Bound states of a waveguide dead end with one lead

· · · A B C ·
· D E F G H ·
· · I J K · ·
· · L · M N ·
· O P · Q R S
← T · · · · ·

The lettered columns are 3, 1, 1, 2, 3 and 3 wide, and the rows, from the top, 2, 1, 1, 2, 3 and 2 high. The arrow continues its row or column to infinity. With hard walls, bound the eigenvalues λₙ of −∇² below the continuum.

Bounds are rounded outwards (lower ones down, upper ones up). Gaps and binding energies come from the printed numbers.

The lead is 2 wide, so the continuum's edge is π²/4 = 2.467401. Cutting off the lead and separating these pieces, with Neumann conditions on all sides that aren't entirely wall, can only lower any level that lies below the edge:

piece | size | hard on | levels/π²
ABFGJK | 3×4 | top | 0 + (1/8)² = 1/64; (1/3)² + (1/8)² = 73/576; 0 + (3/8)² = 9/64; too high: (1/3)² + (3/8)² = 145/576
CH, S | 3×3 | right, bottom, top | (1/6)² + (1/3)² = 5/36; too high: (1/2)² + (1/3)² = 13/36
DE | 4×1 | left, top | too high: (1/8)² + (1/2)² = 17/64
I | 1×1 | left | too high: (1/2)² + 0 = 1/4
LP | 1×5 | right, bottom | too high: (1/2)² + (1/10)² = 13/50
MNQR | 5×5 | left, bottom | (1/10)² + (1/10)² = 1/50; (1/10)² + (3/10)² = 1/10; (3/10)² + (1/10)² = 1/10; (3/10)² + (3/10)² = 9/50; too high: (1/10)² + (1/2)² = 13/50
O | 3×3 | left, top | (1/6)² + (1/6)² = 1/18; too high: (1/6)² + (1/2)² = 5/18
T | 3×2 | right, bottom | (1/6)² + (1/4)² = 13/144; too high: (1/2)² + (1/4)² = 5/16

With eleven values below 1/4, at most eleven levels lie there. Hard walls around ABCFGH (6×3, with 5/36 and 2/9), MNQR (5×5, with 2/25, 1/5 and 1/5), OT (3×5, with 34/225) and S (3×3, with 2/9) prove at least seven.

Cut each lead off. A hard wall at the cut raises the levels. A Robin wall with the coefficient κ = √(t − ε), where t is that lead's threshold, can only lower any level that lies below the energy ε. With ε at the edge, finite elements (Lehmann–Goerisch from below, Ritz from above) bracket the count:

lead kept, in widths | Robin levels ≥ | hard levels ≤ | count | time
0 | 0.7047, 1.083, 1.123, 1.384, 1.791, 1.934, 1.992, 2.013, 2.604 | 0.7049, 1.084, 1.225, 1.385, 1.792, 1.936, 2.014, 2.387, 2.606 | 8 | 0.7 s
1/2 | 0.7047, 1.083, 1.176, 1.384, 1.791, 1.934, 2.013, 2.093, 2.604 | 0.7049, 1.084, 1.186, 1.385, 1.792, 1.936, 2.014, 2.194, 2.606 | 8 | 0.7 s
3/2 | 0.7047, 1.083, 1.180, 1.384, 1.791, 1.934, 2.013, 2.130, 2.605 | 0.7049, 1.084, 1.182, 1.385, 1.792, 1.936, 2.014, 2.141, 2.606 | 8 | 0.7 s

Putting ε at each level gives the lower bounds below, and trial tails that decay at the rate κ give the upper ones. Binding is the edge minus the upper bound.

n | κ | lower | upper | binding/edge | gap/binding
1 | 1.327 | 0.704796 | 0.704799 | 71.4% | 0.00017%
2 | 1.176 | 1.08334 | 1.08341 | 56.1% | 0.0051%
3 | 1.134 | 1.18097 | 1.18100 | 52.1% | 0.0023%
4 | 1.04 | 1.38408 | 1.38409 | 43.9% | 0.00092%
5 | 0.8218 | 1.79174 | 1.79179 | 27.4% | 0.0074%
6 | 0.7295 | 1.93500 | 1.93501 | 21.6% | 0.0019%
7 | 0.6733 | 2.01387 | 2.01388 | 18.4% | 0.0022%
8 | 0.5763 | 2.13510 | 2.13513 | 13.5% | 0.0090%

So exactly eight levels lie below the edge. The maps give the trial probabilities in percent (uncertified), with the sign of ψ, or ± where both signs matter.

n = 1, with under 1% in the lead:
 ·  · <1 <1 <1  ·
<1 <1 <1 <1 <1  ·
 · <1 <1 <1  ·  ·
 · <1  ·  9 19  ·
<1 <1  · 16 53  3
<1  ·  ·  ·  ·  ·

n = 2, with under 1% in the lead:
  ·   ·  +4 +34 +16   ·
 <1  <1  +5 +25  +5   ·
  ·  <1  +2  +7   ·   ·
  ·  <1   ·  +1  <1   ·
 <1  <1   ·  <1  −1  <1
 <1   ·   ·   ·   ·   ·

n = 3, with 1% in the lead:
  ·   ·  <1  <1  <1   ·
 <1  <1  <1  <1  <1   ·
  ·  <1  <1  <1   ·   ·
  ·  <1   ·  <1  <1   ·
+71  +4   ·  <1  <1  <1
+24   ·   ·   ·   ·   ·

n = 4, with under 1% in the lead:
  ·   ·  <1  +1  +1   ·
 <1  <1  <1  <1  <1   ·
  ·  <1  <1  <1   ·   ·
  ·  <1   · −11  ±5   ·
 <1  <1   · −11 ±32 +39
 <1   ·   ·   ·   ·   ·

n = 5, with under 1% in the lead:
  ·   ·  −1  ±5 +40   ·
 <1  −1  −5  −7  +9   ·
  ·  <1  −2  −8   ·   ·
  ·  <1   ·  −7  −2   ·
 <1  <1   ·  +3  ±5  −5
 <1   ·   ·   ·   ·   ·

n = 6, with under 1% in the lead (rounding makes the sum 99%):
  ·   ·  −1  ±2  +8   ·
 <1  <1  −1  −2  +2   ·
  ·  <1  <1  <1   ·   ·
  ·  <1   ·  +8 +28   ·
 <1  <1   · −21 ±24  +2
 <1   ·   ·   ·   ·   ·

n = 7, with under 1% in the lead:
  ·   ·  <1  −1  +3   ·
 <1  <1  −1  −1  +1   ·
  ·  <1  <1  <1   ·   ·
  ·  <1   · +11 −12   ·
 <1  <1   · +15 −18 +37
 <1   ·   ·   ·   ·   ·

n = 8, with 11% in the lead:
  ·   ·  <1  <1  <1   ·
 <1  <1  <1  <1  <1   ·
  ·  <1  <1  <1   ·   ·
  ·  <1   ·  <1  <1   ·
±36  −6   ·  <1  <1  <1
+47   ·   ·   ·   ·   ·